Band bottom of a rectangular array of quantum dots with plane group p2gg

A particle in the infinite continuum has H = −∇²/(4π²) + V. The cell is spanned by perpendicular vectors of lengths 1 and 0.8. With centres in fractional coordinates, V = −25 in discs of radius 0.12 centred at (0.2, 0.2), (0.3, 0.7), (0.7, 0.3) and (0.8, 0.8); V = −25 in discs of radius 0.09 centred at (0, 1/2) and (1/2, 0); and V = 0 elsewhere. Bound its least energy E₀.

Bounds are rounded outwards (lower ones down, upper ones up), and each term in a sum's upper bound is rounded up. Percentage widths come from the printed numbers.

The discs fill f = 4×π×0.12²/0.8 ≈ 0.226195 and 2×π×0.09²/0.8 ≈ 0.063617 of the cell. So ⟨V⟩ ≈ −7.2453, its variance is σ² ≈ 128.64, and −25 ≤ E₀ ≤ −7.24. Wave vectors are listed in the reciprocal basis, so exp(2πi G·r) is periodic for integers G = (h, j), and |G|² = h² + 1.5625j². The ground state is periodic, and every wave but the constant has kinetic energy t = |G|² ≥ 1. Temple's bound fails, since 1 − 25 doesn't exceed ⟨V⟩. Capping all those t at 1 lowers H to 1 + V minus the projector on the constant. So E is a lower bound if 1 + V − E is positive, with harmonic mean at least 1. At E = −24.3 that mean is 1/(0.226195/0.3 + 0.063617/0.3 + 0.710188/25.3) ≈ 1.006.

The Fourier coefficients are V(G) = Σ V f F S, where F = 2J₁(x)/x at x = 2π|G| × radius, and S is the mean of exp(−2πi G·r) over the centres. Let w sum |V(G)|² over a set of equivalent G, so that by Parseval the w total σ². Among the first shells, it vanishes for (1, 0), (0, 1) and (3, 0). Off the constant, H ≥ t − 25, so by the Schur complement any E below −24 with Σ w/(t − 25 − E) ≤ ⟨V⟩ − E is a lower bound. Try E = −24.86, with F and w calculated from unrounded values:

G | count | t | x | F | S | w | w/(t − 0.14) ≤
(1, 1) | 4 | 2.5625 | 1.21, 0.91 | 0.829, 0.901 | 0.095, −1 | 3.885 | 1.604
(2, 0) | 2 | 4 | 1.51, 1.13 | 0.741, 0.848 | −0.809, 1 | 8.345 | 2.162
(2, 1) | 4 | 5.5625 | 1.78, 1.33 | 0.654, 0.794 | −0.559, 0 | 17.071 | 3.149
(0, 2) | 2 | 6.25 | 1.88, 1.41 | 0.617, 0.770 | −0.809, 1 | 5.105 | 0.836
(1, 2) | 4 | 7.25 | 2.03, 1.52 | 0.566, 0.737 | −0.559, 0 | 12.81 | 1.802

The remaining 81.42, or 63% of σ², has t ≥ 10.25 and adds at most 8.054. The total, 17.607, is under ⟨V⟩ − E ≥ 17.614, so E₀ ≥ −24.86, which is worse than −24.3.

Now keep all waves below t = Λ, and write [g] for a function's matrix in them. Schur's bound subtracts ([V²] − [V]²)/(Λ − 25 − E) from [V]. Capping the kinetic energy at Λ replaces [V] by [1/(Λ + V − E)]⁻¹ − Λ + E, since a positive g is at least [1/g]⁻¹. Either way, E is a lower bound if t plus that matrix has no eigenvalue below E.

waves | Λ | Ritz (upper) | Schur | capped | width/(⟨V⟩ − E₀) | time
1 | 1 | −7.24 | −29.73 | −24.30 | 148% | 5 ms
9 | 4 | −12.39 | −29.72 | −22.34 | 86% | 7 ms
23 | 10.25 | −16.03 | −25.92 | −20.20 | 36% | 8 ms
71 | 29 | −18.63 | −19.58 | −19.15 | 4.5% | 19 ms
199 | 80.6 | −18.75 | −18.91 | −18.88 | 1.1% | 74 ms
603 | 239 | −18.779 | −18.809 | −18.807 | 0.24% | 0.8 s

So −18.807 ≤ E₀ ≤ −18.779. From 71 waves on, the width falls about as Λ^−1.4. The Ritz state has kinetic energy 4.7, and 94% and 0.093% of its weight in the two sets of discs, which fill 23% and 6.4%.

Second-order perturbation theory has Σw/t ≈ 1.516 + 2.086 + 3.069 + 0.817 + 1.767, plus at most 7.944. Its energy, in [−24.45, −16.50], isn't placed on either side of E₀ by these bounds.

At other strengths:

V scaled by | ⟨V⟩ | capped, one wave | E₀ from 199 waves
−1 | 7.25 | 0.28 | [1.966, 2.015]
0.25 | −1.81 | −5.58 | [−2.843, −2.826]
1 | −7.25 | −24.30 | [−18.88, −18.75]
4 | −28.98 | −99.30 | [−92.44, −91.87]